Raising a lower bound a few Pauli strings at a time: the π electrons of the molecule FOC=S

The molecule CHFOS (SMILES FOC=S). Bond lengths in Å: C–S 1.60. We keep 6 electrons in 4 localized RHF/6-31G orbitals, and freeze the other 34. Filled in the mean field: 1 = p(F), 2 = p(O), 3 = π(C–S). Empty: 4 = π*(C–S).

With 3 up and 3 down electrons there are 16 determinants, which fit in 4 qubits. Qubits 1 and 2 say which orbital has no up electron, as 00, 10, 01 or 11 for orbitals 1 to 4, and qubits 3 and 4 say which has no down electron. In Pauli strings, with rounded coefficients in millihartree and without its constant or any very small terms, H is defined as the average of this sum and its image under the exchange of qubits 1 ↔ 3 and 2 ↔ 4:
−39 X1 + 274 Z1 − 52 X2 + 617 Z2 − 63 X1X2 − 102 X1Z2 − 37 Y1Y2 + 58 Z1X2 − 4 Z1Z2 + 28 X1X3 + 35 X1Z3 + 79 Z1Z3 − 11 X1Z4 + 28 Z1X4 + 39 Z1Z4 + 14 X2X4 − 60 X2Z4 + 123 Z2Z4 + 12 X1X2X3 − 3 X1X2Z3 − 56 X1Z2X3 − 36 X1Z2Z3 + 15 Y1Y2X3 + 13 Y1Y2Z3 + 4 Z1X2X3 − 25 Z1X2Z3 − 7 Z1Z2X3 + 117 Z1Z2Z3 − 3 X1X2X4 − 7 X1X2Z4 + 11 X1Z2Z4 − 6 Y1Y2X4 + 18 Y1Y2Z4 − 29 Z1X2X4 + 61 Z1X2Z4 + 21 Z1Z2X4 + 59 Z1Z2Z4 + 2 X1X2X3X4 − 13 X1X2X3Z4 + 4 Y1Y2X3X4 + 4 X1X2Z3X4 − 12 X1X2Z3Z4 + 29 X1Z2X3Z4 − 15 Y1Y2X3Z4 − 4 X1Z2Z3X4 + 7 X1Z2Z3Z4 + 3 Y1Y2Y3Y4 + 8 Y1Y2Z3X4 + 2 Y1Y2Z3Z4 + 15 Z1X2Z3X4 − 21 Z1X2Z3Z4 + 59 Z1Z2Z3Z4

E₀ is the lowest eigenvalue of this H. Its energy is linear in the moments, the expectation values of Pauli strings. As H is real, we can take the state to be real, so that strings with an odd number of Y's have moment zero. We also average the state over the exchange, so that a string and its image have the same moment. Minimizing ⟨H⟩ over all values of the moments that meet a chosen set of necessary conditions is a semidefinite program, and gives a lower bound (the moment or sum-of-squares hierarchy, or bootstrap).

The conditions that we impose are:
- Box bounds: every moment is within ±1.
- The square O†O has ⟨O†O⟩ ≥ 0 for every real combination O of the operators in a chosen basis, so that their moment matrix ⟨A†B⟩ is positive semidefinite. The basis can hold 1 and any string, times i if it has an odd number of Y's. Products follow from X² = Y² = Z² = 1, XY = iZ, YZ = iX and ZX = iY. A moment enters the program when it first appears in H or in a condition, so a larger basis can bring new unknowns. So we test a candidate on the known part of its matrix, leaving out the operators whose products with it are new moments.

This H is small enough to diagonalize, so we do that first. To make a trial state, we take the main kets of the exact lowest state, and optimize and round their amplitudes. This trial state, which we don't normalize, gives an upper bound. Its kets give the qubits in order, with Z = 1 on 0 and Z = −1 on 1.
ψ = 200|1111⟩ − 39|0101⟩ − 8|1010⟩ + 8|1101⟩ + 8|0111⟩ − 2|0110⟩ − 2|1001⟩ − |1000⟩ − |0010⟩
Its energy is U ≈ −795.275, and its correlation energy, counted from its first ket, is 24. By the gap we mean U minus the lower bound, and by a gain or loss a rise or fall of the lower bound. We also use E₀ to judge our progress and decide when to stop.

We start with these operators in the basis:
Basis: 1
The bound is then −2364.

At each step we look for single operators or small groups that would rule out the current minimizer, and shortlist them, mainly by cheap estimates that use ψ. We try each candidate by solving again, and keep the one that raises the bound most per operator. Those that we show or work through are picked afterwards: the winner, and a sample that favours large gains and violations. Choices are made before rounding, and ties or very near ties are broken arbitrarily. Gains, losses and computed bounds follow from the rounded gaps, so a very small gain or loss shows as zero. Moments, matrix entries, weights and other diagnostics are each rounded from unrounded values, so they can disagree in the last digits, or show as zero when small. Numbers are computed in floating point unless they are called proved. Proved bounds are rounded outwards, and the windows between them come from the printed numbers, as do percentages. By the minimizer we mean the optimal moments, taken near their analytic centre if they aren't unique.

The dual solution is a certificate: it writes ⟨H⟩ as the bound plus nonnegative terms, such as weighted squares. A term's slack is its value in ψ, so the slacks add up to the gap and show where the bound, or ψ, falls short. In a tight certificate, an operator's square can therefore have a large weight only if the operator nearly annihilates ψ. A certificate's split into squares isn't unique, so squares that we quote in different places can come from different splits.

Step 1. The gap is 1569. We try 22 candidates, and show 8.
Terms with most slack, taking at most one from each block: 123(1 + ⟨Z2Z4⟩) has 246; 79(1 + ⟨Z1Z3⟩) has 157.
(a) The minimizer has ⟨X1Z2⟩ = 1 (−0.06 in ψ; coefficient −102 in ⟨H⟩, counting every term with this moment), ⟨X1⟩ = 1 (0.06 in ψ; coefficient −39 in ⟨H⟩) and ⟨Z2⟩ = −1. For O = X1 − Z2 − 1,
⟨O†O⟩ = 3 − 2⟨X1Z2⟩ − 2⟨X1⟩ + 2⟨Z2⟩ = 3.00 − 2.00 − 2.00 − 2.00 = −3.00, against 1.0 in ψ.
Adding X1 and Z2 would constrain ⟨X1Z2⟩, ⟨X1⟩ and ⟨Z2⟩, whose box-bound terms have slack 108 + 37 + 2 = 147. They gain 78, though neither helps alone.
(b) The minimizer has ⟨Z2Z4⟩ = −1 (1.00 in ψ) and ⟨X1Z4⟩ = 1 (−0.06 in ψ; coefficient −11 in ⟨H⟩). For O = X1 + X1Z2 + X1Z4 − 1,
⟨O†O⟩ = 4 + 4⟨Z2⟩ − 2⟨X1⟩ + 2⟨Z2Z4⟩ − 2⟨X1Z2⟩ − 2⟨X1Z4⟩ = 4.00 − 4.00 − 2.00 − 2.00 − 2.00 − 2.00 = −8.00, against 2.1 in ψ.
Adding X1, X1Z2 and X1Z4 would constrain ⟨Z2Z4⟩, ⟨X1Z2⟩, ⟨X1⟩, ⟨X1Z4⟩ and ⟨Z2⟩, whose box-bound terms have slack 246 + 108 + 37 + 12 + 2 = 405. They gain 324, though none of them helps alone.
Gains from other candidates: X1, X1Z4 and X2Z3Z4 → 46; X1, X2Z3 and X2Z3Z4 → 48; X1, X1X2Z3 and X1X2Z3Z4 → 48; X1Z2, iY1Z2 and X1Z4 → 211; X1Z2, iY1Z3 and X1Z4 → 128; X1Z2, X1Z4 and X1Z2Z3 → 212.
We keep X1, X1Z2 and X1Z4. To see why X1 and X1Z2 go together, note that X1|1111⟩ = −X1Z2|1111⟩. So this ket of ψ is annihilated by X1 + X1Z2. Its square averages to 0.007 in ψ, against 1.0 for X1 alone. The new certificate has X1 in the square of X1 + 0.62 X1Z2 + 0.47 X1Z4 − 0.09, with weight 272.

Step 2. The gap is 1245. We try 50 candidates, and show 9.
(a) The minimizer has ⟨Z1Z3⟩ = −1 (0.99 in ψ), ⟨Z2⟩ = −1 and ⟨Z1Z2Z3⟩ = −1. For O = X1 + X1Z2 − iY1Z2Z3,
⟨O†O⟩ = 3 + 2⟨Z2⟩ + 2⟨Z1Z2Z3⟩ + 2⟨Z1Z3⟩ = 3.00 − 2.00 − 2.00 − 2.00 = −3.00, against 1.0 in ψ.
Adding iY1Z2Z3 would constrain ⟨Z1Z3⟩ and ⟨Z1Z2Z3Z4⟩, whose box-bound terms have slack 157 + 118 = 275. It gains 242.
(b) The minimizer has ⟨X1Z2⟩ = 1 (−0.06 in ψ; coefficient −102 in ⟨H⟩), ⟨X1X2Z4⟩ = 1 (0.00 in ψ; coefficient −7 in ⟨H⟩) and ⟨X1X2X3⟩ = −1 (0.00 in ψ; coefficient 12 in ⟨H⟩). For O = X1Z2 − X1X3X4 − 1,
⟨O†O⟩ = 3 − 2⟨X1X2Z4⟩ − 2⟨X1Z2⟩ + 2⟨X1X2X3⟩ = 3.00 − 2.00 − 2.00 − 2.00 = −3.00, against 3.1 in ψ.
Adding X1X3X4 would constrain ⟨X1X2⟩, ⟨X1X2X3⟩ and ⟨X1X2Z4⟩, whose box-bound terms have slack 63 + 12 + 7 = 82. It gains 64.
Gains from other candidates: X1Z2Z3 → 150; iY1Z3X4 → 46; iY1Z3Z4 → 242; X2Z3Z4 → 33; X1Z2X3Z4 → 53; X1Z2Z3X4 → 117; X1Z2Z3Z4 → 92.
We keep iY1Z2Z3.

Step 3. The gap is 1003. We try 51 candidates, and show 8.
Terms with most slack: the square of X1Z2 + 0.74 X1 + 0.32 X1Z4 − 0.56 + … with weight 107 has 109; 39(1 + ⟨Z1Z4⟩) has 75.
(a) The minimizer has ⟨X1⟩ = −1.00 (0.06 in ψ; coefficient −39 in ⟨H⟩), ⟨X1Z3⟩ = −1 (−0.09 in ψ; coefficient 35 in ⟨H⟩) and ⟨Z1⟩ = −1. For O = X1 + Z3 + 1,
⟨O†O⟩ = 3 + 2⟨X1Z3⟩ + 2⟨X1⟩ + 2⟨Z1⟩ = 3.00 − 2.00 − 2.00 − 2.00 = −3.00, against 1.1 in ψ.
Adding Z3 would constrain ⟨X1Z2Z3⟩, ⟨X1Z3⟩, ⟨Z1⟩ and ⟨Z1Z2X3⟩, whose box-bound terms have slack 33 + 32 + 21 + 6 = 92. It gains 125.
(b) The minimizer has ⟨X1Z2⟩ = 0.99 (−0.06 in ψ; coefficient −102 in ⟨H⟩) and ⟨X1Z2Z3⟩ = 1 (0.09 in ψ; coefficient −36 in ⟨H⟩). For O = X1Z2 + X1Z2Z3 − 1,
⟨O†O⟩ = 3 + 2⟨Z1⟩ − 2⟨X1Z2⟩ − 2⟨X1Z2Z3⟩ = 3.00 − 2.00 − 1.98 − 2.00 = −2.98, against 1.1 in ψ.
Adding X1Z2Z3 would constrain ⟨Z1Z4⟩, ⟨X1Z2Z3⟩, ⟨Z1⟩ and ⟨Z1Z2Z4⟩, whose box-bound terms have slack 75 + 33 + 21 + 4 = 133. It gains 193.
Gains from other candidates: X1X2 → 139; iY1Z2X4 → 54; X1X3Z4 → 62; iY1Z3X4 → 52; Z2X3Z4 → 23; X1Z2Z3Z4 → 90.
We keep X1Z2Z3. Note that X1Z2Z3|1111⟩ = −X1Z2|1111⟩. So this ket of ψ is annihilated by X1Z2Z3 + X1Z2. Its square averages to 0.15 in ψ, against 1.0 for X1Z2Z3 alone. The new certificate has X1Z2Z3 in the square of X1Z2Z3 + 0.64 X1Z2 − 0.44 iY1Z2Z3 − 0.14 + …, with weight 128, and its cross terms with X1Z2Z3 supply all of the coefficient −36 of ⟨X1Z2Z3⟩ in ⟨H⟩.

Step 4. The gap is 810. We try 51 candidates, and show 9.
(a) The minimizer has ⟨Z1X2⟩ = −1 (0.00 in ψ; coefficient 58 in ⟨H⟩), ⟨Z1X2Z4⟩ = −1 (0.00 in ψ; coefficient 61 in ⟨H⟩) and ⟨Z2⟩ = −0.99. For O = X1 + X1Z2 + X1Z2Z3X4,
⟨O†O⟩ = 3 + 2⟨Z2⟩ + 2⟨Z1X2Z4⟩ + 2⟨Z1X2⟩ = 3.00 − 1.98 − 2.00 − 2.00 = −2.98, against 1.0 in ψ.
Adding X1Z2Z3X4 would constrain ⟨Z1X2Z4⟩, ⟨Z1X2⟩, ⟨X2⟩, ⟨Z1X4⟩ and ⟨X1Z2Z3X4⟩, whose box-bound terms have slack 61 + 58 + 52 + 28 + 4 = 203. It gains 145.
(b) The minimizer has ⟨Z1X2Z3Z4⟩ = 1 (0.00 in ψ; coefficient −21 in ⟨H⟩), ⟨Z1X2Z3⟩ = 1 (0.00 in ψ; coefficient −25 in ⟨H⟩) and ⟨Z1Z2⟩ = 1. For O = iY1 + X1Z2 + X1Z3X4 + X1Z2Z3X4,
⟨O†O⟩ = 4 − 2⟨Z1Z2⟩ − 2⟨Z1X2Z3⟩ − 2⟨Z1X2Z3Z4⟩ + 2⟨Z1X2Z4⟩ + 2⟨Z1X2⟩ + 2⟨Z2⟩ = 4.00 (diagonal) − 11.98 (cross terms) = −7.98, against 0.17 in ψ.
Adding iY1, X1Z3X4 and X1Z2Z3X4 would constrain ⟨Z1X2Z4⟩, ⟨X2Z4⟩, ⟨Z1X2⟩, ⟨X2⟩ and 6 more, whose box-bound terms have slack 61 + 60 + 58 + 52 + 103 = 334. They gain 335, and separately they gain 7, 142 and 145.
Gains from other candidates: X1X4 → 130; X1X4, X1X3X4 and X1Z2Z3X4 → 352; X1X4, X1X3X4 and iY1Z2Z3X4 → 294; Z3Z4 → 35; Y1Y2Z4 → 96; X1Z3X4 → 142; iZ1Z2Y3Z4 → 41.
We keep X1Z2Z3X4.

In tables, O combines the new operators, and perhaps some already in the basis, so that its square has a negative average at the minimizer.

Step 5. The gap is 665. We try 51 candidates, and show 10.
The off-diagonal moments that lower the minimizer's energy most, relative to ψ, are ⟨X1Z2⟩ = 0.72 (−0.06 in ψ; coefficient −102 in ⟨H⟩), ⟨X1X2⟩ = 1 (0.00 in ψ; coefficient −63 in ⟨H⟩) and ⟨X2Z4⟩ = 1 (0.00 in ψ; coefficient −60 in ⟨H⟩).
add | O | ⟨O†O⟩ | in ψ | gain
iY1, X1Z3X4, iY1Y3Y4 | iY1 + X1Z2Z3X4 − 0.9 iY1Y3Y4 + 0.8 X1Z3X4 | −5.8 | 1.8 | 245
Y1Y2 | Y1Y2 − iY1Z2Z3 + X1Z2Z3X4 | −2.7 | 2.8 | 75
X1Z3 | X1Z3 + iY1Z2Z3 − X1Z2Z3X4 | −2.8 | 1.2 | 127
X1X4 | X1X4 + iY1Z2Z3 − 0.9 X1Z2Z3X4 | −2.3 | 1.2 | 135
iZ1Y2Z3, X2Z3Z4 | X1 + X1Z4 + 0.9 iZ1Y2Z3 − 0.9 X2Z3Z4 | −6.5 | 0.13 | 113
iX1Y2Z4 | X1Z2 + 0.7 X1 − 0.7 iX1Y2Z4 | −0.75 | 0.58 | 89
X1Z3X4 | iY1Z2Z3 − X1Z3X4 − X1Z2Z3X4 | −2.7 | 1.0 | 136
iY1Z3X4 | X1 + X1Z2 + iY1Z3X4 | −2.9 | 1.0 | 56
Z2Y3Y4 | Z2Y3Y4 − 0.9 X1Z2Z3X4 + 0.6 X1Z2Z3 + 0.8 | −1.9 | 2.3 | 61
iX1Y2Z3Z4 | X1Z2Z3 − 0.8 iY1Z2Z3 − 0.8 iX1Y2Z3Z4 | −1.2 | 0.80 | 77
We keep X1Z3X4. Note that X1Z3X4|1111⟩ = −X1Z2Z3X4|1111⟩. So this ket of ψ is annihilated by X1Z3X4 + X1Z2Z3X4. Its square averages to 0.007 in ψ, against 1.0 for X1Z3X4 alone. The new certificate has X1Z3X4 in the square of X1Z2Z3X4 + 0.97 X1Z3X4 − 0.45 X1Z2Z3 + 0.38 X1 + …, with weight 69, and its cross terms with X1Z3X4 supply all of the coefficient −60 of ⟨X2Z4⟩ in ⟨H⟩.

Step 6. The gap is 529. We try 50 candidates, and show 13.
Terms with most slack: 63(1 − ⟨X1X2⟩) has 63; the square of X1Z2 + 0.59 X1Z2Z3 + 0.46 X1 − 0.37 + … with weight 148 has 42.
(a) The minimizer has ⟨Y1Y2Z3⟩ = −1 (0.00 in ψ; coefficient 13 in ⟨H⟩), ⟨Y1Y2Z3Z4⟩ = −1 (0.00 in ψ; coefficient 2 in ⟨H⟩) and ⟨Z2⟩ = −0.98. For O = X1 + X1Z4 + iZ1Y2Z3,
⟨O†O⟩ = 3 + 2⟨Z2⟩ + 2⟨Y1Y2Z3⟩ + 2⟨Y1Y2Z3Z4⟩ = 3.00 − 1.96 − 2.00 − 2.00 = −2.96, against 1.0 in ψ.
Adding iZ1Y2Z3 would constrain ⟨X1X2⟩, ⟨Y1Y2Z3⟩, ⟨Y1Y2X4⟩ and ⟨Y1Y2Z3Z4⟩, whose box-bound terms have slack 63 + 13 + 6 + 2 = 84. It gains 60.
(b) The minimizer has ⟨X1Z2⟩ = 0.76 (−0.06 in ψ; coefficient −102 in ⟨H⟩) and ⟨X1Z2X3Z4⟩ = −1 (−0.37 in ψ; coefficient 29 in ⟨H⟩). For O = X1Z2 + X3Z4 − 0.9,
⟨O†O⟩ = 2.81 + 2⟨X1Z2X3Z4⟩ − 3.6⟨X1Z2⟩ = 2.81 − 2.00 − 2.74 = −1.93, against 2.3 in ψ.
Adding X3Z4 would bring in the new moment ⟨Y1Z2Y3Z4⟩, and constrain ⟨X1Z2X3⟩, ⟨X1Z2X3Z4⟩, ⟨X1X3⟩, ⟨Y1Y2X3⟩ and ⟨Y1Y2X3Z4⟩, whose box-bound terms have slack 35 + 18 + 18 + 15 + 15 = 101. It gains 98.
Gains from other candidates: Z2 → 55; X1X2 → 57; iY1Z2 → 63; iX1Y3 → 26; iY1X3, iY1Z2Z4 and X1Z2X3Z4 → 135; Z2Z3 → 66; Z3Z4 → 39; iY1X2X4 → 51; iY1X3Z4 → 55; Y1Y3X4 → 32; Z2Y3Y4 → 43.
We keep X3Z4. The new certificate has X3Z4 in the square of X3Z4 + X1Z2Z3 − 0.71 X1 + 0.37 X1Z2 + …, with weight 39, and its cross terms with X3Z4 supply all of the coefficient −56 of ⟨X1Z2X3⟩ in ⟨H⟩.

Step 7. The gap is 431. We try 50 candidates, and show 12.
(a) The minimizer has ⟨Y1Y2X4⟩ = 1 (0.01 in ψ; coefficient −6 in ⟨H⟩), ⟨X1X2⟩ = 1 (0.00 in ψ; coefficient −63 in ⟨H⟩), ⟨X1X2Z3X4⟩ = −1 (0.01 in ψ; coefficient 4 in ⟨H⟩), ⟨Z1X2⟩ = 0.09, ⟨X1Z2X3⟩ = 0.42 and ⟨Y1Y2X3⟩ = −0.73. For O = X2Z3X4 − 0.8 X3Z4 − 0.7 X1Z3X4 + 0.6 X1,
⟨O†O⟩ = 2.49 − 1.6⟨Y1Y2X4⟩ − 1.4⟨X1X2⟩ + 1.2⟨X1X2Z3X4⟩ + 1.12⟨Y1Y2X3⟩ − 0.96⟨X1Z2X3⟩ − 0.84⟨Z1X2⟩ = 2.49 (diagonal) − 5.50 (cross terms) = −3.01, against 2.1 in ψ.
Adding X2Z3X4 would constrain ⟨X1X2⟩, ⟨Z1X2X4⟩, ⟨Y1Y2X4⟩ and ⟨X1X2Z3X4⟩, whose box-bound terms have slack 63 + 27 + 6 + 4 = 100. It gains 74.
(b) The minimizer has ⟨X1Z2Z4⟩ = −1 (0.06 in ψ; coefficient 11 in ⟨H⟩), ⟨X1Z2Z3Z4⟩ = −1 (−0.09 in ψ; coefficient 7 in ⟨H⟩) and ⟨Z1⟩ = −0.90. For O = X1Z2 + Z3Z4 + X1Z2Z3,
⟨O†O⟩ = 3 + 2⟨X1Z2Z3Z4⟩ + 2⟨Z1⟩ + 2⟨X1Z2Z4⟩ = 3.00 − 2.00 − 1.80 − 2.00 = −2.80, against 1.1 in ψ.
Adding Z3Z4 would constrain ⟨X1Z3⟩, ⟨X1Z2Z4⟩, ⟨Z1Z2X3⟩ and ⟨X1Z2Z3Z4⟩, whose box-bound terms have slack 32 + 12 + 6 + 6 = 56. It gains 45.
Gains from other candidates: iY1, iX1Y3 and iY1Y3Y4 → 145; iY1, X1X2Z3 and iY1Y3Y4 → 126; X2 → 71; X2, iZ1Y2Z4 and X1X3Z4 → 179; iY1Z2 → 58; Z2Z3 → 55; iY1X2Z3 → 70; Y1Y2X4 → 65; iX1Y3X4 → 46; iY1X3Z4 → 58.
We keep X2Z3X4.

Step 8. The gap is 357. We try 50 candidates, and show 11.
Terms with most slack: the square of X1Z2 + 0.66 X1 − 0.64 X1Z3X4 + 0.53 X2Z3X4 + … with weight 69 has 49; 37(1 − ⟨Y1Y2⟩) has 37.
(a) The minimizer has ⟨X1Z2Z4⟩ = −1 (0.06 in ψ; coefficient 11 in ⟨H⟩), ⟨X1Z2Z3Z4⟩ = −1 (−0.09 in ψ; coefficient 7 in ⟨H⟩) and ⟨Z1⟩ = −0.93. For O = X1Z2 + Z3Z4 + X1Z2Z3,
⟨O†O⟩ = 3 + 2⟨X1Z2Z3Z4⟩ + 2⟨Z1⟩ + 2⟨X1Z2Z4⟩ = 3.00 − 2.00 − 1.86 − 2.00 = −2.86, against 1.1 in ψ.
Adding Z3Z4 would constrain ⟨X1Z3⟩, ⟨X1Z2Z4⟩, ⟨Z1Z2X3⟩ and ⟨X1Z2Z3Z4⟩, whose box-bound terms have slack 32 + 12 + 6 + 6 = 56. It gains 47.
(b) The minimizer has ⟨Z1X2Z3Z4⟩ = 1 (0.00 in ψ; coefficient −21 in ⟨H⟩), ⟨Z1X2Z3⟩ = 1 (0.00 in ψ; coefficient −25 in ⟨H⟩) and ⟨Z2⟩ = −0.93. For O = X1 + X1Z2 + iY1Z2Z3X4,
⟨O†O⟩ = 3 + 2⟨Z2⟩ − 2⟨Z1X2Z3Z4⟩ − 2⟨Z1X2Z3⟩ = 3.00 − 1.86 − 2.00 − 2.00 = −2.86, against 1.0 in ψ.
Adding iY1Z2Z3X4 would constrain ⟨Y1Y2⟩, ⟨Z1X2Z3⟩ and ⟨Z1X2Z3Z4⟩, whose box-bound terms have slack 37 + 25 + 21 = 83. It gains 82.
Gains from other candidates: iY1 → 57; Z2 → 68; X1Z3 → 48; iX2Y4 → 15; X1X3X4 → 23; Z1Z3X4 → 28; X2X3Z4 → 34; iY1Z2X3Z4 → 29; iZ1Y2Z3X4 → 45.
We keep iY1Z2Z3X4. Note that iY1Z2Z3X4|1111⟩ = X1Z2Z3X4|1111⟩. So this ket of ψ is annihilated by iY1Z2Z3X4 − X1Z2Z3X4. Its square averages to 0.15 in ψ, against 1.0 for iY1Z2Z3X4 alone. The new certificate has iY1Z2Z3X4 in the square of iY1Z2Z3X4 − 0.89 X1Z2Z3X4 − 0.42 X2Z3X4 + 0.24 X1 + …, with weight 44, and its cross terms with iY1Z2Z3X4 supply all of the coefficient −21 of ⟨Z1X2Z3Z4⟩ in ⟨H⟩.

Step 9. The gap is 275.3. We try 50 candidates, and show 10.
Off the diagonal, the energy is lowered most by ⟨X1Z2⟩ = 0.45 (−0.06 in ψ; coefficient −102 in ⟨H⟩), ⟨X1Z3⟩ = −1 (−0.09 in ψ; coefficient 35 in ⟨H⟩) and ⟨X1X2⟩ = 0.43 (0.00 in ψ; coefficient −63 in ⟨H⟩).
add | O | ⟨O†O⟩ | in ψ | gain
Z2 | Z2 + 0.9 X1Z4 + 0.9 X3Z4 | −2.3 | 2.2 | 60.2
iX1Y3 | iX1Y3 − X1Z2Z3X4 + iY1Z2Z3X4 | −2.7 | 1.2 | 26.1
Z1X3 | Z1X3 − 0.8 X3Z4 + 0.9 | −1.2 | 0.90 | 43.0
Z1Z4 | Z1Z4 + 0.7 X3Z4 + 0.5 iY1Z2Z3 − 0.6 | −1.6 | 1.1 | 50.7
Z2Z3 | Z2Z3 + 0.9 X1 + 0.8 X1Z2 + 0.8 X1Z4 | −2.4 | 1.4 | 51.0
Z2X4 | X1Z2Z3X4 + 0.8 Z2X4 + 0.7 X1Z3X4 | −1.0 | 0.69 | 34.7
iX1Z2Y3 | iX1Z2Y3 − 0.7 X1Z3X4 − 0.6 X3Z4 − 0.6 iY1Z2Z3 | −1.9 | 2.3 | 41.1
iY1X3Z4 | iY1X3Z4 − X1Z2Z3X4 + iY1Z2Z3X4 | −2.7 | 1.1 | 52.9
iY1Y3Y4 | iY1Y3Y4 − X1Z2Z3X4 + iY1Z2Z3X4 | −2.7 | 1.1 | 30.1
iY1Z2X3Z4 | X1Z3X4 + X1Z2Z3X4 − iY1Z2X3Z4 | −2.7 | 1.0 | 24.1
We keep Z2.

Step 10. The gap is 215.1. We try 53 candidates, and show 10.
Terms with most slack: the square of X1Z3X4 − 0.61 X2Z3X4 − 0.56 X1Z2Z3 − 0.54 X1Z2 + … with weight 54 has 36; 18(1 + ⟨Y1Y2Z4⟩) has 18; 15(1 + ⟨Z1X2Z3X4⟩) has 14.
add | O | ⟨O†O⟩ | in ψ | gain
X2, iY3, X1Z3Z4 | X2 − X1Z3Z4 − 0.9 X1Z4 + 0.4 iY3 | −2.8 | 1.0 | 107.2
iY3 | iY3 + 0.8 X1Z3X4 − 0.8 X2Z3X4 | −1.4 | 2.3 | 44.6
iX1Y3 | iX1Y3 − 0.9 X1Z2Z3X4 + 0.9 iY1Z2Z3X4 | −2.3 | 1.1 | 24.4
X2X3, iX1Y3Z4 | X2X3 + iX1Y3Z4 + 0.8 X1 − 0.8 iY1Z2Z3 | −2.7 | 1.9 | 34.7
iX1Y3X4 | iX1Y3X4 − 0.9 X1Z2Z3 + 0.9 iY1Z2Z3 | −2.3 | 1.1 | 37.9
Z1X3Z4 | Z1X3Z4 + 0.7 X2Z3X4 + 0.6 Z2 + 0.6 X3Z4 | −1.6 | 1.0 | 36.3
iY1Z2X3Z4 | X1Z3X4 + X1Z2Z3X4 − iY1Z2X3Z4 | −2.8 | 1.0 | 27.7
Z1X2Z3X4 | Z1X2Z3X4 + 0.8 X1Z2 + 0.8 X3Z4 | −1.5 | 1.8 | 36.3
iZ1Y2Z3X4 | iZ1Y2Z3X4 + 0.9 X1 − 0.9 iY1Z2Z3 | −1.9 | 1.0 | 40.4
iZ1Y2Z3Z4 | X1 + X1Z4 + iZ1Y2Z3Z4 | −2.8 | 1.0 | 13.7
We keep iY3.

Step 11. The gap is 170.5. We try 50 candidates, and show 8.
(a) The minimizer has ⟨X1X2Z3Z4⟩ = 1 (0.00 in ψ; coefficient −12 in ⟨H⟩), ⟨X1X2Z4⟩ = 1 (0.00 in ψ; coefficient −7 in ⟨H⟩) and ⟨Z1⟩ = −0.77. For O = iX1Y3 − 0.9 X1Z2Z3X4 + 0.9 iY1Z2Z3X4,
⟨O†O⟩ = 2.62 − 1.8⟨X1X2Z4⟩ − 1.8⟨X1X2Z3Z4⟩ + 1.62⟨Z1⟩ = 2.62 − 1.80 − 1.80 − 1.25 = −2.23, against 1.1 in ψ.
Adding iX1Y3 would constrain ⟨X1X2Z3Z4⟩, ⟨X1X2Z4⟩, ⟨Z1Z2X3⟩ and ⟨X1X2X3X4⟩, whose box-bound terms have slack 12 + 7 + 6 + 2 = 27. It gains 24.1.
(b) The minimizer has ⟨X1X2Z3⟩ = 1 (0.00 in ψ; coefficient −3 in ⟨H⟩), ⟨Z2⟩ = −0.90 and ⟨X1X2⟩ = 0.39. For O = X1Z4 − X2Z3 + 0.9 X1 − 0.8 X2,
⟨O†O⟩ = 3.45 − 2⟨X1X2Z3Z4⟩ + 1.8⟨Z2⟩ − 1.6⟨X1X2Z4⟩ − 1.8⟨X1X2Z3⟩ + 1.6⟨Z1⟩ − 1.44⟨X1X2⟩ = 3.45 (diagonal) − 8.81 (cross terms) = −5.36, against 0.18 in ψ.
Adding X2 and X2Z3 would bring in the new moments ⟨X1X4⟩ and ⟨X1Z2X4⟩, and constrain ⟨Y1Y2Z3⟩, ⟨X1X2Z3Z4⟩, ⟨Y1Y2Z3X4⟩, ⟨X1X2Z4⟩ and ⟨X1X2Z3⟩, whose box-bound terms have slack 13 + 12 + 8 + 7 + 3 = 43. They gain 48.9, and separately they gain 28.7 and 16.6.
Gains from other candidates: iY1X3Z4 → 20.7; Y1Y3X4 → 35.2; X1Z2Y3Y4 → 20.4; Y1Y2Z3X4 → 32.7; iY1Z2X3Z4 → 26.1; Z1X2Z3X4 → 39.8.
We keep Z1X2Z3X4. Note that Z1X2Z3X4|1111⟩ = −X2Z3X4|1111⟩. So this ket of ψ is annihilated by Z1X2Z3X4 + X2Z3X4. Its square averages to 0.15 in ψ, against 1.0 for Z1X2Z3X4 alone. The new certificate has Z1X2Z3X4 in the square of X1Z2Z3X4 + 0.66 X1Z3X4 − 0.42 Z1X2Z3X4 − 0.37 X2Z3X4 − 0.31 + …, with weight 58, and its cross terms with Z1X2Z3X4 supply all of the coefficient 15 of ⟨Z1X2Z3X4⟩ in ⟨H⟩.

Step 12. The gap is 130.7. We try 50 candidates, and show 7.
Terms with most slack: the square of X1Z2Z3 − 0.49 X1 + 0.47 X1Z2 − 0.6 + … with weight 59 has 21; 18(1 + ⟨Y1Y2Z4⟩) has 18; 13(1 + ⟨Y1Y2Z3⟩) has 13.
Off the diagonal, the energy is lowered most by ⟨X1Z2⟩ = 0.29 (−0.06 in ψ; coefficient −102 in ⟨H⟩), ⟨Y1Y2Z4⟩ = −1 (0.00 in ψ; coefficient 18 in ⟨H⟩) and ⟨X2⟩ = 0.26 (0.00 in ψ; coefficient −52 in ⟨H⟩).
add | O | ⟨O†O⟩ | in ψ | gain
X2, X1Z3Z4 | X2 − 0.9 X1Z4 − 0.9 X1Z3Z4 | −2.3 | 1.1 | 45.4
Y1Y3 | Y1Y3 − X1Z3X4 − X1Z2Z3X4 | −2.8 | 1.0 | 29.8
Z2Z3 | Z2Z3 + 0.9 X1Z4 + 0.7 Z2 + 0.5 X1Z2Z3 | −1.5 | 0.34 | 22.7
Y1Y3X4 | Y1Y3X4 − 0.9 X1Z2Z3 + 0.9 iY1Z2Z3 | −2.3 | 1.1 | 35.2
iY2Z3Z4 | iY2Z3Z4 − 0.9 X1Z2 − 0.9 X1Z2Z3 | −2.3 | 1.1 | 18.1
X1Z2X3Z4 | X1Z2X3Z4 − 0.6 iY3 + 0.6 X1Z3X4 + 0.6 Z1X2Z3X4 | −1.5 | 2.0 | 39.2
iY1Z2Y3Y4 | X1 + X1Z2 − iY1Z2Y3Y4 | −2.8 | 1.0 | 20.1
We keep X1Z2X3Z4. The new certificate has X1Z2X3Z4 in the square of X1Z2Z3X4 + 0.7 X1 + 0.63 X1Z3X4 + 0.51 X1Z2X3Z4 + …, with weight 28, and its cross terms with X1Z2X3Z4 supply all of the coefficient 18 of ⟨Y1Y2Z4⟩ in ⟨H⟩.

Step 13. The gap is 91.5. We try 50 candidates, and show 8.
Terms with most slack: the square of X1Z2Z3 − 0.63 X1 − 0.62 X1Z3X4 − 0.69 + … with weight 44 has 17; 14(1 + ⟨X2X4⟩) has 13; 12(1 − ⟨X1X2Z3Z4⟩) has 12.
Off the diagonal, the energy is lowered most by ⟨X1Z2⟩ = 0.07 (−0.06 in ψ; coefficient −102 in ⟨H⟩), ⟨X2X4⟩ = −1 (−0.08 in ψ; coefficient 14 in ⟨H⟩) and ⟨X1X2Z3Z4⟩ = 1 (0.00 in ψ; coefficient −12 in ⟨H⟩).
add | O | ⟨O†O⟩ | in ψ | gain
Z3 | Z3 − 0.6 X1Z4 + 0.6 X2Z3X4 − 0.5 Z2 | −1.2 | 0.88 | 27.0
iX1Y3 | iX1Y3 − 0.9 X1Z2Z3X4 + 0.9 iY1Z2Z3X4 | −2.2 | 1.1 | 30.2
Y1Y3 | Y1Y3 − X1Z3X4 − X1Z2Z3X4 | −2.8 | 1.0 | 24.6
iY2X4 | iY2X4 + 0.6 Z2 − 0.6 X1Z2Z3X4 + 0.5 X2Z3X4 | −1.1 | 0.94 | 19.7
iX1Z2Y3 | iX1Z2Y3 − 0.9 X1Z3X4 + 0.7 Z1X2Z3X4 − 0.6 X1Z2Z3X4 | −1.8 | 1.6 | 17.3
iY1Z2X3 | X1 + 0.7 iY1Z2X3 − 0.7 iY1Z2Z3 | −0.67 | 0.47 | 22.2
iX1Y3X4 | iX1Y3X4 − 0.9 X1Z2Z3 + 0.9 iY1Z2Z3 | −2.2 | 1.1 | 19.7
iY1X3Z4 | iY1X3Z4 + 0.8 Z1X2Z3X4 − 0.7 X1Z2Z3X4 + 0.6 X1Z2X3Z4 | −2.0 | 1.4 | 13.9
We keep iX1Y3.

Step 14. The gap is 61.3. We try 50 candidates, and show 6.
Off the diagonal, the energy is lowered most by ⟨X2X4⟩ = −1 (−0.08 in ψ; coefficient 14 in ⟨H⟩), ⟨X1Z2⟩ = 0.05 (−0.06 in ψ; coefficient −102 in ⟨H⟩) and ⟨X2⟩ = 0.21 (0.00 in ψ; coefficient −52 in ⟨H⟩).
add | O | ⟨O†O⟩ | in ψ | gain
Y1Y3 | X1Z3X4 − 0.9 Y1Y3 + 0.8 X1Z2Z3X4 | −1.4 | 0.86 | 3.9
iY2X4 | iY2X4 + 0.6 Z2 − 0.5 X1Z2Z3X4 − 0.5 Z1X2Z3X4 | −1.1 | 0.76 | 16.7
X1X2Z3 | X1X2Z3 + 0.6 X1Z3X4 − 0.5 Z2 − 0.9 | −1.3 | 1.4 | 16.1
iY1X3Z4 | iY1X3Z4 − 0.9 X1Z2Z3X4 + 0.6 iY1Z2Z3X4 + 0.6 Z1X2Z3X4 | −1.9 | 1.5 | 13.2
iY1Z3X4 | iY1Z3X4 + 0.9 iX1Y3 − 0.9 X1Z2X3Z4 | −2.0 | 1.1 | 10.2
iX2Y3X4 | iX2Y3X4 + 0.9 iY1Z2Z3 + 0.8 iY3 − 0.6 X1Z2Z3 | −1.9 | 1.4 | 20.1
We keep iX2Y3X4.

If a square averages to −v at the minimizer, forcing it up to zero should raise the bound by about kv²/2, where k is its stiffness. A new operator often gains more than that, since it allows other squares too. One extra solve gives the stiffness of every square: 1/k = gᵀ(∇²Φ)⁻¹g, where g is the gradient of that average with respect to the independent moments, and Φ = −μ Σ log det is the interior-point solver's barrier, summed over the blocks and scalar inequalities, at the central path's point with μ = gap/200. These estimates can be a poor guide, so we leave them out at steps where box bounds account for much of the gap.

Step 15. The gap is 41.2. We try 50 candidates, and show 10.
Off the diagonal, the energy is lowered most by ⟨X2⟩ = 0.29 (0.00 in ψ; coefficient −52 in ⟨H⟩), ⟨X1Z2⟩ = 0.06 (−0.06 in ψ; coefficient −102 in ⟨H⟩), ⟨Z1X2X4⟩ = 0.42 (0.08 in ψ; coefficient −29 in ⟨H⟩) and ⟨X1X2⟩ = 0.13 (0.00 in ψ; coefficient −63 in ⟨H⟩).
add | lowest eigenvector of the enlarged matrix | eigenvalue −v | eigenvector's square in ψ | k | kv²/2 | gain
Y1Y3, Y1Z2Y3, iX1Z2Y4 | 0.5 Y1Y3 − 0.5 X1Z3X4 + 0.4 Y1Z2Y3 − 0.3 X1Z2Z3X4 + … | −1.7 | 0.07 | 25 | 36 | 18.4
X1X4 | 0.6 X1X4 − 0.5 X2Z3X4 − 0.3 iX1Y3 + 0.2 X1Z3X4 + … | −0.75 | 0.17 | 60 | 17 | 9.2
X2Z3 | 0.7 X1 − 0.6 X2Z3 + 0.4 X1Z4 + 0.2 X1Z2 + … | −0.75 | 0.33 | 44 | 12 | 5.8
X1X2X3 | 0.6 iY3 + 0.6 X1X2X3 + 0.4 X3Z4 − 0.2 X1Z2Z3X4 + … | −0.52 | 0.42 | 60 | 8.1 | 4.3
iX1Z2Y3 | 0.6 iX1Z2Y3 + 0.6 iY1Z2Z3X4 + 0.3 iX1Y3 + 0.3 X1Z3X4 + … | −1.0 | 0.10 | 32 | 16 | 9.1
X1Z2Z4 | 0.6 X1Z2Z4 + 0.5 X1 − 0.4 iY1Z2Z3 + 0.4 X1Z2 + … | −0.27 | 0.037 | 210 | 7.7 | 16.8
Y1Z2Y4 | 0.7 Y1Z2Y4 + 0.4 iX1Y3 − 0.4 X1Z2X3Z4 + 0.4 X2Z3X4 + … | −1.2 | 0.30 | 15 | 11 | 8.1
iY1X3Z4 | 0.6 iY1X3Z4 − 0.5 X1Z2Z3X4 + 0.4 iY1Z2Z3X4 + 0.3 iX1Y3 + … | −0.88 | 0.078 | 30 | 12 | 8.7
iY1Z3X4 | 0.6 iY1Z3X4 + 0.5 iX1Y3 − 0.5 X1Z2X3Z4 + 0.2 iY1Z2Z3X4 + … | −1.3 | 0.04 | 38 | 32 | 8.5
iY1Z2X3X4 | 0.6 X1Z2 + 0.6 iY1Z2X3X4 + 0.5 X1 + 0.2 iX2Y3X4 + … | −0.73 | 0.34 | 30 | 8.0 | 5.8
We keep X1Z2Z4.

Steps 16 to 20, showing only what we keep:
step | gap | add | O | ⟨O†O⟩ | in ψ | gain
16 | 24.41 | iY1Z2X3Z4 | X1Z3X4 − 0.8 iY1Z2X3Z4 + 0.7 X1Z2Z3X4 | −1.0 | 0.73 | 7.86
17 | 16.55 | iX1Z2Y4 | iY1Z2X3Z4 + 0.8 iX1Z2Y4 − 0.7 X1Z2X3Z4 | −0.76 | 0.83 | 7.20
18 | 9.35 | Y1Y2 | X1Z3X4 + X1Z2Z3X4 − 0.5 X2Z3X4 − 0.5 Z1X2Z3X4 + 0.3 Y1Y2 | −0.071 | 0.086 | 4.12
19 | 5.23 | iY1Z3X4 | iY1Z3X4 + iY1Z2Z3X4 + 0.7 X1 + 0.7 X1Z2 + 0.2 Y1Y2 + 0.2 iX2Y3X4 | −0.12 | 0.056 | 1.93
20 | 3.30 | iZ1X2Y4 | X1Z2X3Z4 − 0.9 iY1Z2X3Z4 + 0.8 iZ1X2Y4 − 0.8 X2Z3X4 + 0.5 | −0.095 | 0.024 | 1.35

With 22 operators added, the bound is −797.229 and the gap is 1.954. We stop here to keep the program small.

Putting every allowed operator into the basis would leave a gap of 0.027.

To see which of the first 18 choices still matter, we take each out of the final basis in turn:
operators | gain when added | loss if removed now
X1, X1Z2, X1Z4 | 324 | 597
iY1Z2Z3 | 242 | 157.2
X1Z2Z3 | 193 | 86.9
X1Z2Z3X4 | 145 | 9.24
X1Z3X4 | 136 | 17.80
X3Z4 | 98 | 26.81
X2Z3X4 | 74 | 4.62
iY1Z2Z3X4 | 82 | 4.21
Z2 | 60.2 | 4.03
iY3 | 44.6 | 19.72
Z1X2Z3X4 | 39.8 | 2.60
X1Z2X3Z4 | 39.2 | 5.33
iX1Y3 | 30.2 | 9.60
iX2Y3X4 | 20.1 | 12.48
X1Z2Z4 | 16.8 | 5.78
iY1Z2X3Z4 | 7.86 | 4.99
iX1Z2Y4 | 7.20 | 1.18
Y1Y2 | 4.12 | 3.10

The sum-of-squares certificate for the conditions that we chose, rounded to rational numbers and verified in exact arithmetic, proves E₀ ≥ −797.230. These are some of its main squares:
weight | operator | slack
134 | iY1Z2Z3X4 + 0.89 iY1Z3X4 − 0.24 Z2 − 0.27 + … | 0.44
93 | X1Z2 + 0.79 X1Z2Z3 + 0.51 X1 + 0.45 X1Z2Z4 + … | 0.55
38 | Z2 + 0.5 X3Z4 + 0.48 X1Z2Z3 + 0.84 + … | 0.24
33 | iY3 + 0.82 X3Z4 − 0.63 X1Z2Z3 + 0.41 X1Z4 + … | 0.46
17 | X1Z2X3Z4 + 0.64 X1Z3X4 − 0.52 iX1Y3 + 0.47 X1 + … | 0.23
6.2 | X1Z2Z3X4 + 0.91 X1Z3X4 + 0.81 X1 + 0.47 X1Z4 + … | 0.03

With the trial state, we have proved −797.230 ≤ E₀ ≤ −795.275, a window of 1.955, or 8.1% of ψ's correlation energy. Our earlier diagonalization gave E₀ ≈ −795.303, so the lower bound is off by 1.927 and the upper by 0.028.